Moment bounds for a linear trimer of face-sharing t₂g ions with 15 electrons

The cluster has nine orbitals and 15 electrons, with model parameters in eV:
- ions A, B and C: orbitals a, e and e′ at ε = 0, with a raised by 0.3; U = 2.5, J = 0.5
Each atom has Σ εᵢnᵢ + U Σ nᵢ↑nᵢ↓, plus Kanamori's (U − 5J/2)nᵢnⱼ − 2J Sᵢ·Sⱼ + J(c†ᵢ↑c†ᵢ↓cⱼ↓cⱼ↑ + h.c.) for each pair of its orbitals. The hopping −t Σσ (c†ᵢσ cⱼσ + h.c.) has t = 0.2 for A(a)–B(a) and B(a)–C(a); t = −0.05 for A(e)–B(e), A(e′)–B(e′), B(e)–C(e) and B(e′)–C(e′).

E(S) is this finite model's lowest energy with total spin S, measured from 45.9 eV, the rounded minimum without hopping. Do high-degree operators on single atoms or bilinears between atoms give the better lower bound?

Bounds are rounded outwards (lower ones down, upper ones up, after a tiny safety margin that can shift even round values). Gaps and percentages come from the printed numbers, and those marked ≤ are rounded up.

Writing n(s) for n electrons with spin s, the interacting atoms have these lowest energies at and near their fillings:
- A, B and C: 4(0) at 9.654; 4(1) at 8.8; 5(1/2) at 15.3; 6(0) at 23.1

Without hopping, a lowest state has 5(1/2) on A, 5(1/2) on B and 5(1/2) on C, at 15.3 + 15.3 + 15.3. With it, numerical eigenvectors give E(1/2) ≤ −0.09880 and E(3/2) ≤ 0.00001. For certified lower bounds we minimize ⟨H⟩ over symmetric moments that make ⟨X†Y⟩ positive semidefinite for X and Y in one list for the whole cluster, in a state annihilated by Σnᵢ − 15, by the total Sᶻ − S and S⁺, and by operators that lead to an impossible sector. The list always has 1, c, c† and the bilinears within each atom.

One route adds the bilinears between atoms, which gives the D, Q and G conditions. The other makes each interacting atom's density matrix positive, and adds the spin-½ parts of its cubic operators c†cc and quintic ones c†c†ccc, with adjoints, in which just one orbital, a hopping one, appears an odd number of times. For example, with A's orbitals numbered in order, the commutator of c₁↑ with that atom's energy is 0.3c₁↑ + 2.5n₁↓c₁↑ + n₂↑c₁↑ + 1.5n₂↓c₁↑ − 0.5S⁻₂c₁↓ + 0.5c†₁↓c₂↓c₂↑ + n₃↑c₁↑ + 1.5n₃↓c₁↑ − 0.5S⁻₃c₁↓ + 0.5c†₁↓c₃↓c₃↑. Sets that were too large or didn't converge for S = 1/2 are left out.

constraints | moments for each S | seconds | E(1/2) ≥ | E(3/2) ≥ | gap/|E(1/2)|
atomic density matrices | 227, 227 | 0.6 | −0.566 | −0.0536 | 473%
those + cubic | 529, 529 | 2.4 | −0.1059 | −0.00001 | 7.2%
those + cubic + quintic | 3567, 3567 | 605 | −0.1045 | −0.00001 | 5.8%
DQG | 391, 391 | 1.0 | −0.09881 | −0.00001 | ≤0.02%
DQG + atomic density matrices | 467, 467 | 3.0 | −0.09881 | −0.00001 | ≤0.02%

For the doublet, which hopping takes down to −0.0988 eV, DQG ends within 0.01 meV, while the atomic route leaves 5.7 meV. The trial states put the quartet 98.81 meV above the doublet, and the table proves at least 98.79 meV. These are some uncertified optimal moments for S = 1/2, each rounded on its own, where a hop is Σσ (c†c + h.c.).

mean of | first row | with cubic | DQG | last row | trial state, symmetrized
electrons in A(a) | 1.000 | 1.007 | 1.001 | 1.001 | 1.001
electrons in A(e) | 2.000 | 1.997 | 2.000 | 2.000 | 2.000
electrons in B(a) | 1.000 | 1.017 | 1.002 | 1.002 | 1.002
electrons in B(e) | 2.000 | 1.991 | 1.999 | 1.999 | 1.999
spin squared on A | 0.750 | 0.736 | 0.734 | 0.734 | 0.734
spin squared on B | 0.750 | 0.726 | 0.720 | 0.720 | 0.720
hop A(a)–B(a) | 1.414 | 0.525 | 0.480 | 0.480 | 0.480
hop A(e)–B(e) | 0.000 | −0.011 | −0.0002 | −0.0002 | −0.0002
spin product of A and B | −0.375 | −0.411 | −0.479 | −0.479 | −0.479

Scaling every hopping changes the comparison as follows, leaving out rows with a trial energy above −0.005 eV.

S | factor | E(S) ≤ | with cubic | gap | DQG | gap
1/2 | 0.25 | −0.006341 | −0.00660 | 4.1% | −0.006343 | ≤0.04%
1/2 | 0.5 | −0.025227 | −0.0265 | 5.0% | −0.025228 | ≤0.01%
1/2 | 2 | −0.36674 | −0.4192 | 14% | −0.36693 | 0.052%
1/2 | 4 | −1.1930 | −1.356 | 14% | −1.1943 | 0.11%
3/2 | 2 | −0.016719 | −0.0593 | 255% | −0.016778 | 0.35%
3/2 | 4 | −0.6180 | −0.6882 | 11% | −0.6276 | 1.6%